Jaynes–Cummings–Hubbard model on the star lattice at filling 2

Each site of the infinite star lattice (the 3.12.12 tiling, whose triangles are joined by link bonds) holds any number of photons a, and one two-level atom with lowering operator σ, so that n = a†a + σ†σ counts excitations. A site has 2 triangle bonds and 1 link bond.
H = −Σ_triangle K_ij − 0.1 Σ_link K_ij + Σ u_i, with K_ij = a_i†a_j + h.c. and u = −20σ†σ − 40(a†σ + σ†a).
Bound e, the lowest energy per site at mean density ⟨n⟩ = 2.

Bounds and percentage ranges are rounded outwards (lower ends down, upper ends up), and the tail's coefficients down. Gaps and other percentages come from the printed numbers.

Anderson's bound writes H as a sum of overlapping cluster Hamiltonians h, each at least its lowest level. A chemical potential handles the density: replacing u by v = u + 15.5n shifts e by 31. Each h conserves N = Σ n, so small N can be diagonalized (levels at or near the minimum are rounded down, to certified floors). For the tail of large N, h is bounded by a sum of one-site floors, since ±K_ij ≤ n_i + n_j, and a tangent to the lower polariton, −10 − √(100 + 1600n), gives u ≥ −8649/166 − (800/83)n.
A triangle bond has h = −K₁₂ + (10/21)(v₁ + v₂). For N = 0…7 the lowest levels are 0, −17.4, −34.091, −35.772, −36.5564, −36.509, −35.871, −34.777. For whole n the floor is (446/249)n − 24.811 ≥ 1.7n − 24.811 on each end, so h ≥ 1.7N − 49.622, which is at least −36.022 from N = 8 on.
A link bond has 0.1 times the h of a triangle bond.
So e ≥ −31 − 36.5564 + 1/2 × (−3.6557) ≥ −69.385.

Trial states bound e from above. The best Gutzwiller product of one-site states that was found has probabilities P(0), P(1), … ≈ <0.001, 0.243, 0.541, 0.190, 0.024, 0.002, <0.001, … with |⟨a⟩| = 1.06 and |⟨σ⟩| = 0.37. From its unrounded amplitudes, on-site energy −66.485 and hopping −2.377 give e ≤ −68.862. Products of clusters of 2 sites, holding 1/3 of the triangle bonds and 1/3 of the link bonds, give −68.893. Those of 3 sites, holding all the triangle bonds, give −69.074.

In the table, a cluster's bonds first have equal weights within a class, each with its share of its ends. Then each u, n and bond gets its own weight. The chemical potential is optimized for every entry. Sectors up to the listed N (lower for a row's smaller clusters) are certified one by one, on symmetric states, which hold the lowest level by Perron–Frobenius. A star is all the bonds at one site. A star's rim is the bonds among its tips. An asterisk means that the tail's floor is reached, so a higher N could do better. Gaps from the reweighted bounds to −69.074 are relative to T = 2.42, the size of the hopping energy in the cluster product.
clusters | sites | N ≤ | states in the largest sector | e ≥ (equal) | e ≥ (reweighted) | gap | seconds
bonds | 2, 2 | 18 | 37 | −69.385 | −69.385 | 13% | 0.2
pairs of adjacent bonds of one class + link bonds | 3, 2 | 19 | 742 | −69.208 | −69.198 | 5.1% | 1
triangles + link bonds | 3, 2 | 13 | 126 | −69.195 | −69.194 | 5.0% | 0.3
stars | 4 | 34 | 53653 | −75.614* | −69.167* | 3.8% | 83
stars with their rims | 4 | 34 | 53653 | −75.614* | −69.162* | 3.6% | 70

For the stars with their rims, leaving the weights of n, of u or of the bonds unoptimized gives −70.719, −69.404 or −69.163. With all weights free, also making equivalent sites agree on every P(n) up to n = 5 gives −69.119. Thus −69.119 ≤ e ≤ −69.074, and the Gutzwiller bound is too high by 8.7% to 11% of T.

With the hopping scaled by s, using reweighted triangles + link bonds:
s | e ≥ | Gutzwiller e ≤
1/4 | −67.597 | −67.447
1/2 | −68.023 | −67.768
3/4 | −68.582 | −68.285
5/4 | −69.832 | −69.468
3/2 | −70.486 | −70.092
2 | −71.823 | −71.373
As e is concave in s, the true hopping energy at s = 1 is at least (−71.823 + 69.074)/1 = −2.749 and at most (−69.074 + 68.023)/0.5 = −2.102.